Weighted cluster bounds for the t–J model on the chain of edge-sharing hexagons at n = 1/2

Spin-½ electrons move on an infinite one-dimensional lattice with sites A, B, C and D in each cell, and the operators c are projected so that no site is doubly occupied. Each cell's bonds, with the far end's cell offset in brackets, are of two types:
  α (legs): A–B, C–D, B–A(1), D–C(1)
  β (rungs): A–C
Coordination numbers are 3 for A and C, and 2 for B and D.

  H = Σ_bonds [−t T_ij + J(S_i·S_j − (1/4) n_i n_j)],

with T_ij = Σ_σ (c†_iσ c_jσ + h.c.), n_i = n_i↑ + n_i↓ and S_i the spin at i. Here t = 1 and J = 0.4. There are n = 1/2 electrons per site, or 2 per cell, and e is the ground-state energy per site. How well do clusters of 2 to 10 sites bound e from below?

Bounds are rounded outwards (lower ones down, upper ones up). Unless stated otherwise, gaps and percentages come from the printed numbers.

Single bonds. First write H as a sum of two-site operators h.
  α, 4 per cell (1 = A, 2 = B): h = −T_12 + 0.4 S_1·S_2 − 0.1 n_1 n_2. With N = 0 to 2 electrons the lowest levels are 0, −1 and −0.4.
  β, 1 per cell (1 = A, 2 = C): the same h as α.
The minima add, so e ≥ [4 × (−1) − 1]/4 = −1.2500.

Upper bounds come from trial states. Uncorrelated sites, filled at random, have energy −0.03125. A Fermi sea with one fixed spin direction on each site (a net spin of 0.25 per site) gives e ≤ −0.7014. Matrix-product states of bond dimension 16, 40 and 100 give e ≤ −0.7307, −0.7401 and −0.7435. A gap is the distance from a lower bound to −0.7435, relative to the energy −0.03125 + 0.7435 ≈ 0.7123 gained over the uncorrelated sites.

Anderson's clusters. Averaging a ground state over the lattice's symmetries keeps its energy and gives equivalent terms equal means. The equivalent sites are A ~ C and B ~ D. So if a cluster operator h has the same total coefficient, for each type of term, as one cell of H − μ Σ n_i, then 4e − 2μ = ⟨h⟩, which is at least the lowest level λ of h over all sectors of particle number and Sᶻ. Each bound has its own best μ, and a cluster's means refer to a mixture of the lowest states of h with the right density. The table gives the lower bound on e when each total is shared equally, and when the shares are optimized. Sites are named by position, so B1 is site B of cell 1.
row | sites | shape | bonds | largest sector | equal weights | optimized | gap | seconds
(a) | A0 B0 C0 | path | 1α 1β | 6 | −1.0635 | −1.0626 | 45% | <0.1
(b) | A0 B0 C0 D0 | path | 2α 1β | 12 | −1.0626 | −1.0626 | 45% | <0.1
(c) | B0 A1 B1 C1 | star | 2α 1β | 12 | −0.9294 | −0.9240 | 25% | <0.1
(d) | A0 B0 C0 D0 A1 | path | 3α 1β | 30 | −0.9213 | −0.9016 | 22% | 0.1
(e) | A0 B0 A1 B1 C1 | tree | 3α 1β | 30 | −0.8896 | −0.8580 | 16% | 0.1
(f) | A0 B0 C0 D0 A1 C1 | 6-ring | 4α 2β | 90 | −0.8506 | −0.8506 | 15% | <0.1
(g) | A0 B0 A1 B1 C1 A2 | tree | 4α 1β | 90 | −0.9109 | −0.8464 | 14% | 0.2
(h) | A0 B0 C0 D0 A1 B1 C1 | 6-ring, one dangling site | 5α 2β | 210 | −0.8301 | −0.8143 | 9.9% | 0.5
(i) | A0 B0 D0 A1 B1 C1 D1 | tree | 5α 1β | 210 | −0.8547 | −0.8275 | 12% | 0.4
(j) | A0 B0 C0 D0 A1 B1 C1 D1 | 6-ring, two dangling sites | 6α 2β | 560 | −0.8378 | −0.8055 | 8.7% | 0.7
(k) | A0 B0 C0 D0 A1 B1 C1 D1 A2 | 6-ring, three dangling sites | 7α 2β | 1680 | −0.8232 | −0.7929 | 6.9% | 3
(l) | B0 D0 A1 B1 C1 D1 A2 B2 C2 | 6-ring, three dangling sites | 7α 2β | 1680 | −0.8107 | −0.7885 | 6.3% | 3
(m) | A0 B0 C0 D0 A1 B1 C1 D1 A2 C2 | two 6-rings | 8α 3β | 4200 | −0.8064 | −0.7817 | 5.4% | 3
(n) | B0 D0 A1 B1 C1 D1 A2 B2 C2 D2 | 6-ring, four dangling sites | 8α 2β | 4200 | −0.7986 | −0.7774 | 4.8% | 3
With equal weights (g), (i) and (j) each lose to some smaller cluster. Optimized, (k) with 9 sites beats every equal-weight row. At equal size, optimized (g) beats (f) and (n) beats (m) despite having fewer bonds.

Number the sites as listed, from 1. Row (a) has bonds α 12, β 13. Its optimized weights, at μ = −0.5, round to
  h = −4 T_12 − T_13 + 1.6 S_1·S_2 + 0.4 S_1·S_3 − 0.4 n_1 n_2 − 0.1 n_1 n_3 + 0.8 n_1 + 0.2 n_3 + n_2.
With 0, 1, 2, … electrons the lowest levels are about 0.00, −3.252, −3.248, 0.28. The proved minimum gives e ≥ [−3.2524 − 0.5 × 2]/4 = −1.0631. A separate certificate, not shown, has less rounded coefficients, and its own minimum over all particle numbers gives −1.0626.

Row (e) has bonds α 12 23 34, β 35. Its optimized weights, at μ = −0.22, round to
  h = −0.87 T_12 − 2.02 T_23 − 1.11 T_34 − T_35 + 0.91 S_1·S_2 + 0.7 S_2·S_3 − 0.01 S_3·S_4 + 0.4 S_3·S_5 − 0.1 n_1 n_2 − 0.56 n_2 n_3 + 0.26 n_3 n_4 − 0.1 n_3 n_5 + 0.17 n_1 + 0.27 n_3 + 0.69 n_2 − 0.25 n_4.
The levels are about 0.00, −2.29, −2.993, −2.991, −2.69, −0.69. The proved minimum gives e ≥ [−2.9927 − 0.22 × 2]/4 ≥ −0.8582. A separate certificate with less rounded coefficients gives −0.8580.

Row (g) has bonds α 12 23 34 46, β 35. Its optimized weights, at μ = −0.14, round to
  h = −0.9(T_12 + T_46)/2 − 3.1(T_23 + T_34)/2 − T_35 + 0.99(S_1·S_2 + S_4·S_6)/2 + 0.61(S_2·S_3 + S_3·S_4)/2 + 0.4 S_3·S_5 − 0.14(n_1 n_2 + n_4 n_6)/2 − 0.26(n_2 n_3 + n_3 n_4)/2 − 0.1 n_3 n_5 + 0.06(n_1 + n_6)/2 + 0.28 n_3 − 0.06 n_5 + 0.28(n_2 + n_4)/2.
The levels are about 0.00, −2.26, −2.93, −3.105, −3.100, −2.92, −1.03. The proved minimum gives e ≥ [−3.1054 − 0.14 × 2]/4 ≥ −0.8464.

Row (l) has bonds α 13 25 34 47 56 69 78, β 35 79. In its certificate, at μ = −0.3, h is the sum over rows of the coefficient times the average of the operators.
operators | equal share | mean at equal shares (uncertified) | optimized coefficient, rounded
T_ij on α bonds, total −4:
  T_13 | 1/7 | 0.77 | −0.35
  T_25 | 1/7 | 0.80 | −0.37
  T_34 | 1/7 | 0.52 | −0.98
  T_47 | 1/7 | 0.57 | −0.9
  T_56 | 1/7 | 0.45 | −0.66
  T_69 | 1/7 | 0.78 | −0.37
  T_78 | 1/7 | 0.72 | −0.37
T_ij on β bonds, total −1:
  T_35 | 1/2 | 0.34 | −0.62
  T_79 | 1/2 | 0.42 | −0.38
S_i·S_j on α bonds, total 1.6:
  S_1·S_3 | 1/7 | −0.04 | 0.1
  S_2·S_5 | 1/7 | −0.05 | 0.04
  S_3·S_4 | 1/7 | −0.05 | 0.44
  S_4·S_7 | 1/7 | −0.09 | 0.4
  S_5·S_6 | 1/7 | −0.09 | 0.25
  S_6·S_9 | 1/7 | −0.03 | 0.39
  S_7·S_8 | 1/7 | −0.08 | −0.02
n_i n_j on α bonds, total −0.4:
  n_1 n_3 | 1/7 | 0.09 | 0.2
  n_2 n_5 | 1/7 | 0.10 | 0.01
  n_3 n_4 | 1/7 | 0.19 | −0.26
  n_4 n_7 | 1/7 | 0.19 | −0.19
  n_5 n_6 | 1/7 | 0.23 | −0.13
  n_6 n_9 | 1/7 | 0.11 | −0.09
  n_7 n_8 | 1/7 | 0.13 | 0.06
S_i·S_j on β bonds, total 0.4:
  S_3·S_5 | 1/2 | −0.11 | 0.27
  S_7·S_9 | 1/2 | −0.09 | 0.13
n_i n_j on β bonds, total −0.1:
  n_3 n_5 | 1/2 | 0.26 | −0.07
  n_7 n_9 | 1/2 | 0.23 | −0.03
n_i on A and C, total 0.6:
  n_3 | 1/4 | 0.53 | 0.17
  n_5 | 1/4 | 0.54 | 0.15
  n_7 | 1/4 | 0.53 | 0.14
  n_9 | 1/4 | 0.50 | 0.14
n_i on B and D, total 0.6:
  n_1 | 1/5 | 0.45 | −0.07
  n_2 | 1/5 | 0.47 | 0
  n_4 | 1/5 | 0.48 | 0.44
  n_6 | 1/5 | 0.52 | 0.27
  n_8 | 1/5 | 0.46 | −0.04
The levels are about 0.00, −1.28, −2.11, −2.44, −2.554, −2.553, −2.45, −2.09, −1.39, −0.23. The proved minimum gives e ≥ [−2.5544 − 0.3 × 2]/4 = −0.7886. A separate certificate with less rounded coefficients gives −0.7885. Equal weights let ⟨T_25⟩ exceed ⟨T_56⟩ by 0.35, and the optimum brings both to about 0.63.

Reweighting (l) gains 0.0222, or 33% of its gap at equal weights. By the unrounded bounds of separate runs, reweighting only T_ij gives 71% of that gain, only n_i n_j gives 39%, only S_i·S_j gives 15% and only n_i gives 3%. Reweighting all but T_ij gives 80%, all but n_i n_j gives 99%, all but S_i·S_j gives 83% and all but n_i gives 97%.

The gap 0.0450 of (l) splits among the terms of H by the difference of their uncertified means:
term | coefficient per site | mean in the bound | in the best trial state | part of the gap
T_ij on α bonds | −1 | 0.63040 | 0.58588 | 0.0445
T_ij on β bonds | −0.25 | 0.42613 | 0.41988 | 0.0016
S_i·S_j on α bonds | 0.4 | −0.06611 | −0.06197 | 0.0017
n_i n_j on α bonds | −0.1 | 0.16070 | 0.17163 | −0.0011
S_i·S_j on β bonds | 0.1 | −0.03394 | −0.04806 | −0.0014
n_i n_j on β bonds | −0.025 | 0.22408 | 0.23957 | −0.0004
These approximate parts add up to 0.0449.

Result: −0.7774 ≤ e ≤ −0.7435, a gap of 4.8%. The lower bound comes from row (n), by a separate certificate that is not shown. The best mean-field energy found, −0.7014, is too high by 0.0421 to 0.0760.